The transverse-field Ising model on a 10-site fragment of the simple cubic lattice, at Γ = 1

With Pauli matrices on 10 sites, H = C − Γ Σ Xᵢ and C = Σ J ZᵢZⱼ over 14 bonds:
J = 1 on 1–4, 2–5, 3–4, 3–5, 3–7, 4–6, 4–8, 5–6, 5–9, 6–10, 7–8, 7–9, 8–10, 9–10
Bound the lowest energy E₀.

Bounds are rounded outwards (lower ones down, upper ones up), and the values g(b) are rounded down before they are summed. Errors come from the printed bounds.

C is least, −14, in 2 configurations, such as {1,2,3,6,8,9} down. So −14 − 10×1 = −24 ≤ E₀ ≤ −14. Give each site half of its bonds' energy, of size at most ½Σ|J|. Xᵢ anticommutes with that, so E₀ ≥ −2×√(1² + 0.5²) − 6×√(1² + 1.5²) − 2×√(1² + 2²) ≥ −17.525.

No off-diagonal element is positive, so E₀ ≥ min Hψ/ψ over configurations, for any ψ > 0 (Barta). Take ψ = r^(C/2) with r = 0.68. If flipping site i raises C by 2bᵢ, then Hψ/ψ = Σ g(bᵢ) with g(b) = −b/2 − 0.68ᵇ, which is at least −2.214 at b = 4, −1.815 at 3, −1.463 at 2, −1.18 at 1, −1 at 0, −0.971 at −1, −1.163 at −2, −1.681 at −3, −2.677 at −4. The worst configuration at each value of C:
C | configurations | down spins of the worst | Hψ/ψ
−14 | 2 | {1,2,3,6,8,9} | 2g(4) + 6g(3) + 2g(1) ≥ −17.678
−12 | 4 | {1,3,6,8,9} | g(4) + 6g(3) + g(2) + g(1) + g(−1) ≥ −16.718
−10 | 2 | {3,6,8,9} | 6g(3) + 2g(2) + 2g(−1) ≥ −15.758
−8 | 16 | {4,5,7} | 2g(4) + 2g(3) + 5g(1) + g(−3) ≥ −15.639
−6 | 62 | {1,2,3,4,6,8,9} | g(4) + 3g(3) + 4g(1) + g(−1) + g(−4) ≥ −16.027
−4 | 124 | {1,3,4,6,8,9} | 3g(3) + g(2) + 3g(1) + 2g(−1) + g(−4) ≥ −15.067
−2 | 190 | {4,5} | 2g(4) + 4g(1) + 2g(−1) + 2g(−3) ≥ −14.452
0 | 224 | {4,7} | g(4) + g(3) + 3g(1) + 3g(−1) + g(−3) + g(−4) ≥ −14.84
2 | 190 | {1…6,8,9} | 2g(3) + 2g(1) + 4g(−1) + 2g(−4) ≥ −15.228
4 | 124 | {1,2,3} | g(3) + 2g(1) + 2g(0) + g(−1) + 4g(−3) ≥ −13.87
6 | 62 | {4} | g(4) + g(1) + 4g(−1) + 3g(−3) + g(−4) ≥ −14.998
8 | 16 | {7} | g(3) + 5g(−1) + 2g(−3) + 2g(−4) ≥ −15.386
10 | 2 | {1,2} | 2g(1) + 2g(−2) + 6g(−3) ≥ −14.772
12 | 4 | {1} | g(1) + g(−1) + g(−2) + 6g(−3) + g(−4) ≥ −16.077
14 | 2 | {} | 2g(−1) + 6g(−3) + 2g(−4) ≥ −17.382
So Barta's bound is E₀ ≥ −17.678.

The eigenvector certifies −16.12631 ≤ E₀ ≤ −16.12630. It has mean X ≈ 0.41, and weight ≈ 0.57 on the 2 minima of C. Optimized Barta and Rayleigh bounds, with sizes counted after symmetry, and errors from that upper end relative to the 2.1263 that it gains below −14:
  log ψ ∝ C (1 parameter): −17.651 (72%) and −15.801 (15%)
  a weight per bond (5 parameters): −17.431 (61%) and −15.809 (15%)
  + ZᵢZⱼ at distance 2 (13 parameters): −16.412 (13%) and −16.029 (4.6%)
  + all ZᵢZⱼ (19 parameters): −16.326 (9.4%) and −16.060 (3.1%)
  + any function of each bᵢ (24 parameters): −16.196 (3.3%) and −16.107 (0.91%)
Minimizing ⟨H⟩ subject only to ⟨O†O⟩ ≥ 0 needs no enumeration. It gives −16.378 (12%; 62 moments) with O spanned by 1 and single Paulis, −16.378 (12%; 113 moments) with bond ZZ too and −16.148 (1.0%; 585 moments, 0.2 s) with all bond strings.

The two simple lower bounds at other fields, each retuned:
Γ | anticommutation ≥ | r | Barta ≥ | E₀ ≤
0.25 | −14.28 | 0.46 | −14.40 | −14.13
3 | −33.42 | 0.8526 | −33.45 | −31.29
10 | −101.10 | 0.9514 | −101.11 | −100.35